A Landau-level droplet of twelve bosons at L = 25 with contact repulsion: bounds from smaller clusters

Twelve bosons in the plane are restricted to one Landau level, with orbitals of angular momentum 0, 1, 2, … and total angular momentum L = 25, which leaves 1,686 states. A pair of relative angular momentum m (even) has the energy V_m = 1 at m = 0 and 0 beyond. Bound the least interaction energy E.

Bounds are rounded outwards (lower ones down, upper ones up), the certificate's constant down, and the first term of each S(x) up. Gaps come from the printed numbers.

The energy is Σ V_m n_m, where n_m ≥ 0 is the mean number of pairs with that m, so conditions on the n_m bound it from below. The m of the 66 pairs sum to 12/2 times the part of L that isn't in the centre of mass, so Σ m n_m ≤ 12·25/2 = 150, a mean m ≤ 25/11. That allows n₂ = 66, so it gives only E ≥ 0.

The guiding-centre structure factor at wave number √x is a mean square. Averaged over directions, that says S(x) = 6 exp(x/2) + Σ n_m L_m(x) ≥ 0, with Laguerre's L_m. With the first term rounded up, that optimum has S(1.5) ≈ 12.71 + 66·(−0.875) ≈ −45.0. Imposing it at 19 points up to x = 5 gives 15.51, at n₀ ≈ 15.52, n₂ ≈ 38.22 and n₆ ≈ 12.26 (rounded afterwards). The rounded certificate is V_m ≥ 0.6038 − 0.1287 m + 0.396 L_m(1.5) for m = 0, 2, …, 24, so E ≥ 66·0.6038 − 0.1287·150 − 0.396·12.71 ≥ 15.51.

Clusters give another bound. Let e_k(M) be the least energy of k particles with angular momentum M. Any k of the twelve have the same energy per pair as the whole, and a mean internal M ≤ 25(k − 1)/11, so the lower convex hull of e_k over all M ≤ 25 bounds that energy. Only M near the mean are listed, but the hull also takes in the others, bounded by diagonalization or by the hull for k − 1.
k = 3, mean M ≤ 50/11: for M = 0 to 9, e₃ ≥ 3, 3, 1.5, 0.75, 0.75, 0.75, 0, 0, 0, 0. The one internal state at M = 3 has (3 V₀ + 9 V₂)/4. The hull rests on M = 3 and 6, so E ≥ (66/3)·[(16/33)·0.75 + (17/33)·0] ≥ 8.00.
k = 4, mean M ≤ 75/11: for M = 2 to 11, e₄ ≥ 4, 3, 2, 1.9999, 1.3818, 1.3749, 0.6635, 0.6635, 0.6635, 0.6635. The hull rests on M = 4 and 8, so E ≥ (66/6)·[(13/44)·2 + (31/44)·0.6635] ≥ 11.64.
k = 5, mean M ≤ 100/11: for M = 5 to 14, e₅ ≥ 3.75, 3.7499, 3.547, 2.3764, 2.2579, 1.8005, 1.8005, 1.2296, 1.2296, 1.2296. The hull rests on M = 8 and 10, so E ≥ (66/10)·[(5/11)·2.3764 + (6/11)·1.8005] ≥ 13.61.
k = 6, mean M ≤ 125/11: for M = 7 to 16, e₆ ≥ 5.9999, 5.2123, 4.5863, 3.87, 3.8344, 3.1281, 3.1281, 2.6938, 2.1429, 2.1429. The hull rests on M = 10 and 12, so E ≥ (66/15)·[(7/22)·3.87 + (15/22)·3.1281] ≥ 14.80.
k = 7, mean M ≤ 150/11: for M = 9 to 18, e₇ ≥ 8.1539, 6.9697, 6.4215, 5.7553, 5.7553, 4.9103, 4.4471, 4.4471, 3.9812, 3.4194. The hull rests on M = 12 and 15, so E ≥ (66/21)·[(5/11)·5.7553 + (6/11)·4.4471] ≥ 15.84.
k = 8, mean M ≤ 175/11: for M = 11 to 20, e₈ ≥ 10.0995, 9.2296, 8.8555, 7.9276, 7.673, 7.0568, 6.7422, 5.9678, 5.9678, 5.3712. The hull rests on M = 14 and 18, so E ≥ (66/28)·[(23/44)·7.9276 + (21/44)·5.9678] ≥ 16.48.

From above, the best single configuration, in the orbitals 1⁹ 5² 6¹ (exponents are occupations), has n₀, n₂, …, n₁₄ ≈ 23.51, 27.97, 6.72, 7.20, 0.27, 0.33, 0, 0 and, from all its unrounded n_m, E ≤ 23.51. Diagonalization gives 18.42, 32.43, 5.05, 8.09, 1.89, 0.09, 0.03, 0.0001 and E ≤ 18.43.
bound | largest matrix | E ≥ | gap/18.43 | time
pairs | 1 | 0.00 | 100% | –
pairs and S(x) | 1 | 15.51 | 16% | 10 ms
k = 3 | 12 | 8.00 | 57% | 10 ms
k = 4 | 27 | 11.64 | 37% | 10 ms
k = 5 | 101 | 13.61 | 26% | 20 ms
k = 6 | 163 | 14.80 | 20% | 30 ms
k = 7 | 733 | 15.84 | 14% | 0.4 s
k = 8 | 1090 | 16.48 | 11% | 0.9 s

For L = 22 to 27, the best of these methods, rerun at each L, put E in [18.68, 20.27], [17.95, 19.79], [17.21, 18.91], [16.48, 18.43], [15.74, 17.47], [15.01, 16.68].